Magnetization steps of spins 1/2 on a ring of 7 with a dangling site on each vertex

All 14 sites have spin s = 1/2. H = Σ J Sᵢ·Sⱼ over 14 bonds:
J = 1 on 1–2, 1–7, 1–8, 2–3, 2–9, 3–4, 3–10, 4–5, 4–11, 5–6, 5–12, 6–7, 6–13, 7–14
Bound the lowest energy E(S) of each total spin. With M the total Sᶻ, which M are provably the ground state's in H − hM?

Bounds on E(S) are rounded outwards (lower ones down, upper ones up), and the largest ε is rounded up. Gaps, steps and percentages come from the printed numbers.

The polarized state has E(7) = 14×0.25 = 3.5. A magnon Σ uᵢS⁻ᵢ lowers this by ε if εuᵢ = Σⱼ J sⱼ(uᵢ − uⱼ). Here Σⱼ J sⱼ is 1.5 on {1…7} and 0.5 on {8…14}, which leads to ε(ε − 1)(ε³ − 3ε² + (5/4)ε − 1/8)²(ε³ − (7/2)ε² + (7/2)ε − 7/8)² = 0. The largest ε is the top root of ε³ − 3ε² + (5/4)ε − 1/8, just under 2.5245 (2-fold). Magnons are bosons whose hard cores and SᶻSᶻ repulsion (J > 0) only raise the energy, so E(7 − k) ≥ 3.5 − 2.5245k, and ε is the saturation field.

For S = 4, split H − M into solvable pieces, whose minima add up to a lower bound. S(A) sums the spins on the sites A, and a ⊗ b → c gives the sizes of two spins and of their sum. M′ is a piece's own M:
  S₁·S₈ − M′ is least at 1/2 ⊗ 1/2 → 0: −0.75 − 1×0 = −0.75; likewise S₂·S₉, S₃·S₁₀, S₄·S₁₁, S₅·S₁₂, S₆·S₁₃ and S₇·S₁₄
  0.5 S₁·S(2,7) is least at 1/2 ⊗ 1 → 1/2: 0.5×(−1) = −0.5; likewise S₂·S(1,3), S₃·S(2,4), S₄·S(3,5), S₅·S(4,6), S₆·S(5,7) and S₇·S(1,6)
Bonds in several pieces get their full J: 2×0.5 = 1 on 1–2 (and bonds equivalent by symmetry). The pieces' fields total 1 on every site. The sum is −7×0.75 − 7×0.5 = −8.75, so at M = S, E(S) ≥ −8.75 + S.

A moment bound minimizes ⟨H⟩ requiring only ⟨O†O⟩ ≥ 0 for spin polynomials O of a given degree (at degree 3, scalars and vectors on connected sites), and that S² acts as S(S+1) in the moments used. From degree 2 it also uses two facts about a sector's lowest state: ⟨[H, Sᵢ·Sⱼ×Sₖ]⟩ = 0, and ⟨[O, [H, O]]⟩ ≥ 0 for O = Σ c Sᵢ·Sⱼ. At S = 4 the sizes are 10 (<0.1 s), 250 (0.2 s) and 380 (0.4 s) moments. Certified bounds on E(S), with the pieces retuned for each S:
S | multiplets | magnons ≥ | pieces ≥ | degree 1 ≥ | degree 2 ≥ | degree 3 ≥ | trial ≤
6 | 13 | 0.975 | 0.500 | −5.973 | 0.968 | 0.975 | 0.976
5 | 77 | −1.549 | −2.500 | −7.333 | −1.486 | −1.419 | −1.323
4 | 273 | −4.074 | −4.750 | −8.335 | −3.293 | −3.213 | −3.098
3 | 637 | −6.598 | −5.500 | −9.048 | −4.461 | −4.359 | −4.184
2 | 1001 | −9.123 | −6.000 | −9.534 | −5.194 | −5.104 | −4.933
1 | 1001 | −11.647 | −6.500 | −9.836 | −5.689 | −5.610 | −5.516
0 | 429 | −14.172 | −7.000 | −9.981 | −6.021 | −6.015 | −6.013

Relative to the spectrum's width, about 3.5 + 6.013 = 9.513, the worst gaps to the trial energies are 86% for magnons (at S = 0), 17% for pieces (at S = 4), 73% for degree 1 (at S = 6), 2.9% for degree 2 (at S = 3) and 1.8% for degree 3 (at S = 3).

M = S is lowest wherever its trial energy − hS is below the lower bound − hS′ of every other spin S′. That proves these steps below saturation:
  M = 0 between h = 0 and −5.61 + 6.013 = 0.403
  M = 3 between h = −4.184 + 5.104 = 0.92 and −3.213 + 4.184 = 0.971
  M = 4 between h = −3.098 + 4.359 = 1.261 and −1.419 + 3.098 = 1.679
  M = 5 between h = −1.323 + 3.213 = 1.89 and 0.975 + 1.323 = 2.298
  M = 6 between h = 0.976 + 1.419 = 2.395 and 3.5 − 0.976 = 2.524
The widest of these, at 4/7 of the full M, spans 17% of the saturation field. The table leaves M = 1 and 2 undecided.